Spin-3/2 Ising model on the square lattice, with J₁, J₂, h and D

The infinite square lattice consists of the integer points (x, y), with metric R² = x² + y². Each site has a doubled spin S = ±1 or ±3, and H = Σ J SᵢSⱼ + Σ D Sᵢ² − Σ h Sᵢ, counting each pair once, with couplings labelled by symmetry class.

class | R² | example | pairs per site
1 | 1 | (0,0) to (1,0) | 2
2 | 2 | (0,0) to (1,1) | 2

Bound the ground-state energy per site, E₀, for (J₁, J₂, h, D) = (5, 1, 44, 2), (20, 13, 63, 32), (10, 6, 102, 11), (8, 5, 144, 6), (3, 1, 38, 1), (3, 2, 4, 2) and (6, 2, 53, 3).

With spatial averages M = ⟨S⟩, Q = ⟨S²⟩ and C = ⟨SᵢSⱼ⟩, the energy per site is E = 2J₁C₁ + 2J₂C₂ − hM + DQ. An inequality that holds in every state of a small cluster can be averaged over all the cluster's symmetry images. That makes it a linear constraint on these moments in any configuration, periodic or not. Below, a, b, c, … are the values on a cluster's sites, in order, and brackets give the classes of their pairs. Each step adds a constraint that the last optimum violates, and minimizes E again. The steps were picked from a wider search, with the final certificate known.

For (5, 1, 44, 2), E = −44M + 2Q + 10C₁ + 2C₂. Term by term, E ≥ −238 at the moments (M, Q, C₁, C₂) = (3, 1, −9, −9).
On the site a (0,0), ⟨(a−2)²⟩ = 4 − 4M + Q ≥ 1, as the sum is odd, so L₁ = 3 − 4M + Q ≥ 0. It was −8 at the last optimum; now linear programming gives E ≥ −222 at (3, 9, −9, −9).
On (0,0), (1,0) [in class 1], (a+b−3)² ≥ 1 gives L₂ = 4 − 6M + Q + C₁ ≥ 0. It was −14; now E ≥ −358/3 at (2/3, 9, −9, −9).
On the sites of L₂, (a+b−1)² ≥ 1 gives L₃ = −2M + Q + C₁ ≥ 0. It was −4/3; now E ≥ −114 at (1, 9, −7, −9).
On (0,0), (1,1) [in class 2], (a+b−3)² ≥ 1 gives L₄ = 4 − 6M + Q + C₂ ≥ 0. It was −2; now E ≥ −110 at (1, 9, −7, −7).
On the sites of L₂, −3a − 3b + ab ≥ −9 in all 4² states, so L₅ = 9 − 6M + C₁ ≥ 0. It was −4; now E ≥ −90 at (0, 9, −9, −9).
On the square a (0,0), b (1,0), c (0,1), d (1,1) [ab, ac, bd, cd in class 1; ad, bc in 2], ⟨(a+b+c+d−3)²⟩ = 9 − 24M + 4Q + 8C₁ + 4C₂ ≥ 1, so L₆ = 2 − 6M + Q + 2C₁ + C₂ ≥ 0. It was −16; now E ≥ −58 at (0, 9, −9, 7).
On the sites of L₆, ⟨(a+b+c+d−1)²⟩ = 1 − 8M + 4Q + 8C₁ + 4C₂ ≥ 1, so L₇ = −2M + Q + 2C₁ + C₂ ≥ 0. It was −2; now E ≥ −56 at (1/2, 7, −6, 6).
The certificate is E + 56 = 6L₅ + L₆ + L₇, in which no term is negative. From above, a search of periodic cells suggests S = −3 at (0,0); S = −1 at (1,1); otherwise S = +3, with periods (2,0), (0,2) (4-site 2×2 cell). Per cell SᵢSⱼ sums to −48 over 8 and 48 over 8 pairs, which matches the optimum, so E₀ = −56.
Relative to the ordering energy (a uniformly random configuration’s energy minus this one’s), 10 + 56 = 66, the gap went 276%, 252%, 96%, 88%, 82%, 52%, 3.0%, 0, and dropping one constraint reopens it to 33% (L₅), 5.3% (L₆) or 3.0% (L₇). For general couplings the multipliers are D − 2J₂ on L₃, 2J₁ − 2J₂ − D on L₅, (12J₂ + h + 4D − 12J₁)/4 on L₆ and (12J₁ − 4J₂ − h − 4D)/4 on L₇. Varying J₂ alone, the proof holds for 2/3 ≤ J₂ ≤ 1. Below 2/3 the structure is beaten by S = −3 where x + y ≡ 0 mod 2; otherwise S = +3 (2-site √2×√2 cell), with moments (0, 9, −9, 9).

For (20, 13, 63, 32), E = −63M + 32Q + 40C₁ + 26C₂. With L₁ to L₇, E ≥ −80/3 at (−2/3, 1, 10/3, −9).
On the sites of L₄, (a+b+1)² ≥ 1 gives L₈ = 2M + Q + C₂ ≥ 0. It was −28/3; now E ≥ −23/2 at (1/2, 1, 1, −2).
On the sites of L₄, (a+b−1)² ≥ 1 gives L₉ = −2M + Q + C₂ ≥ 0. It was −2; now E ≥ 1/2 at (1/2, 1, 0, 0).
The certificate is E − 1/2 = (11/2)L₃ + (69/4)L₇ + (35/4)L₉ + (1/2)(−1 + Q). Take S = −1 at (0,0); otherwise S = +1, with periods (2,0), (0,2) (4-site 2×2 cell). Per cell SᵢSⱼ sums to 0 over 8 and 0 over 8 pairs, which matches the optimum, so E₀ = 1/2.
Relative to the ordering energy, 160 − 1/2 = 319/2, the gap went 17%, 7.5%, 0, and dropping one constraint reopens it to 63% (L₇) or 7.5% (L₉). Dropping just L₃ costs nothing. The simpler choice of S = −1 where x + y ≡ 0 mod 2; otherwise S = +1 (2-site √2×√2 cell) has moments (0, 1, −1, 1), so the certificate's nonzero term is L₉ = 2, and it lies (35/4)·2 = 35/2 above the lower bound.

For (10, 6, 102, 11), E = −102M + 11Q + 20C₁ + 12C₂. With L₁ to L₉, E ≥ −87 at (5/3, 9, 1, −3).
On the sites of L₄, −3a − 3b + ab ≥ −9 in all 4² states, so L₁₀ = 9 − 6M + C₂ ≥ 0. It was −4; now E ≥ −83 at (5/3, 5, 1, 1).
On the sites of L₆, ⟨(a+b+c+d−5)²⟩ = 25 − 40M + 4Q + 8C₁ + 4C₂ ≥ 1, so L₁₁ = 6 − 10M + Q + 2C₁ + C₂ ≥ 0. It was −8/3; now E ≥ −63 at (1, 5, 1, −3).
The certificate is E + 63 = (3/2)L₆ + L₉ + L₁₀ + (17/2)L₁₁. Take S = +3 where y ≡ 0 mod 2; otherwise S = −1 (2-site cell). Per cell SᵢSⱼ sums to 4 over 4 and −12 over 4 pairs, which matches the optimum, so E₀ = −63.
Relative to the ordering energy, 55 + 63 = 118, the gap went 20%, 17%, 0, and dropping one constraint reopens it to 1.3% (L₆), 3.4% (L₁₀) or 17% (L₁₁). Dropping just L₉ costs nothing. For general couplings the multipliers are (8J₁ + 12J₂ − h − 4D)/4 on L₆, D − J₁ on L₉, 2J₂ − D on L₁₀ and (h + 4D − 4J₁ − 12J₂)/4 on L₁₁. Varying h alone, the proof holds for 68 ≤ h ≤ 108. Below 68 the structure is beaten by S = −3 at (0,0); S = −1 at (1,0); otherwise S = +3, with periods (2,0), (0,2) (4-site 2×2 cell), with moments (1/2, 7, 0, −6).

For (8, 5, 144, 6), E = −144M + 6Q + 16C₁ + 10C₂. With L₁ to L₁₁, E ≥ −180 at (2, 5, 3, 3).
On the sites of L₆, ⟨(a+b+c+d−7)²⟩ = 49 − 56M + 4Q + 8C₁ + 4C₂ ≥ 1, so L₁₂ = 12 − 14M + Q + 2C₁ + C₂ ≥ 0. It was −2; now E ≥ −171 at (9/4, 6, 9/2, 9/2).
On the sites of L₆, ⟨(a+b+c+d−9)²⟩ = 81 − 72M + 4Q + 8C₁ + 4C₂ ≥ 1, so L₁₃ = 20 − 18M + Q + 2C₁ + C₂ ≥ 0. It was −1; now E ≥ −168 at (2, 7, 3, 3).
The certificate is E + 168 = 4L₅ + 4L₁₀ + 3L₁₂ + 3L₁₃. Take S = −1 at (0,0); otherwise S = +3, with periods (2,0), (0,2) (4-site 2×2 cell). Per cell SᵢSⱼ sums to 24 over 8 and 24 over 8 pairs, which matches the optimum, so E₀ = −168.
Relative to the ordering energy, 30 + 168 = 198, the gap went 6.1%, 1.5%, 0, and dropping one constraint reopens it to 2.0% (L₅), 6.1% (L₁₀), 1.5% (L₁₂) or 1.5% (L₁₃). As C₁ = 3 + L₅ + (3/2)L₁₂ − (3/2)L₁₃, any configuration within ε of E₀ has 3 − (1/2)ε ≤ C₁ ≤ 3 + (1/2)ε.

For (3, 1, 38, 1), E = −38M + Q + 6C₁ + 2C₂. With L₁ to L₁₃, E ≥ −48 at (3/2, 9, 0, 0).
The certificate is E + 48 = (7/2)L₅ + (3/4)L₁₀ + (5/4)L₁₁ + (1/4)(9 − Q). Take S = −3 at (0,0); otherwise S = +3, with periods (2,0), (0,2) (4-site 2×2 cell). Per cell SᵢSⱼ sums to 0 over 8 and 0 over 8 pairs, which matches the optimum, so E₀ = −48.
Relative to the ordering energy, 5 + 48 = 53, dropping one constraint reopens the gap to 15% (L₅) or 0.94% (L₁₁). Dropping just L₁₀ costs nothing. For general couplings the multipliers are (h − 4J₁ − 12J₂)/4 on L₅, (4J₂ + h − 12J₁)/8 on L₁₀, (12J₁ + 12J₂ − h)/8 on L₁₁ and (12J₁ + 12J₂ − h − 8D)/8 on (9 − Q). Varying D alone, the proof holds for D ≤ 5/4.

For (3, 2, 4, 2), E = −4M + 2Q + 6C₁ + 4C₂. With L₁ to L₁₃, E ≥ −18 at (0, 9, 0, −9).
The certificate is E + 18 = 3L₇ + L₈ + 2(9 − Q). Take S = −3 where y ≡ 0 mod 2; otherwise S = +3 (2-site cell). Per cell SᵢSⱼ sums to 0 over 4 and −36 over 4 pairs, which matches the optimum, so E₀ = −18.
Relative to the ordering energy, 10 + 18 = 28, dropping one constraint reopens the gap to 107% (L₇) or 21% (L₈). The simpler choice of S = +1 everywhere has moments (1, 1, 1, 1), so the certificate's nonzero terms are L₇ = 2, L₈ = 4 and 9 − Q = 8, and it lies 3·2 + 4 + 2·8 = 26 above the lower bound.

For (6, 2, 53, 3), E = −53M + 3Q + 12C₁ + 4C₂. With L₁ to L₁₃, E ≥ −58 at (1, 9, −3, 1).
On the square a (0,0), b (1,0), c (0,1), d (1,1), add these lines, whose means follow the arrows:
  −3(a + b + c + d) → −12M
  ab + ac + bd + cd → 4C₁
  ad + bc → 2C₂
Over 4⁴ states the least sum is −18, so L₁₄ = 9 − 6M + 2C₁ + C₂ ≥ 0. It was −2; now E ≥ −56 at (1, 7, −3, 3).
The certificate is E + 56 = 4L₅ + (7/4)L₆ + (5/4)L₁₁ + L₁₄. Take S = −3 at (0,0); S = +1 at (1,1); otherwise S = +3, with periods (2,0), (0,2) (4-site 2×2 cell). Per cell SᵢSⱼ sums to −24 over 8 and 24 over 8 pairs, which matches the optimum, so E₀ = −56.
Relative to the ordering energy, 15 + 56 = 71, the gap went 2.8%, 0, and dropping one constraint reopens it to 18% (L₅), 2.5% (L₆), 1.8% (L₁₁) or 2.8% (L₁₄). As Q = 7 + L₆ − L₁₄, any configuration within ε of E₀ has 7 − ε ≤ Q ≤ 7 + (4/7)ε.

The searches whose results were kept took 0.2 s.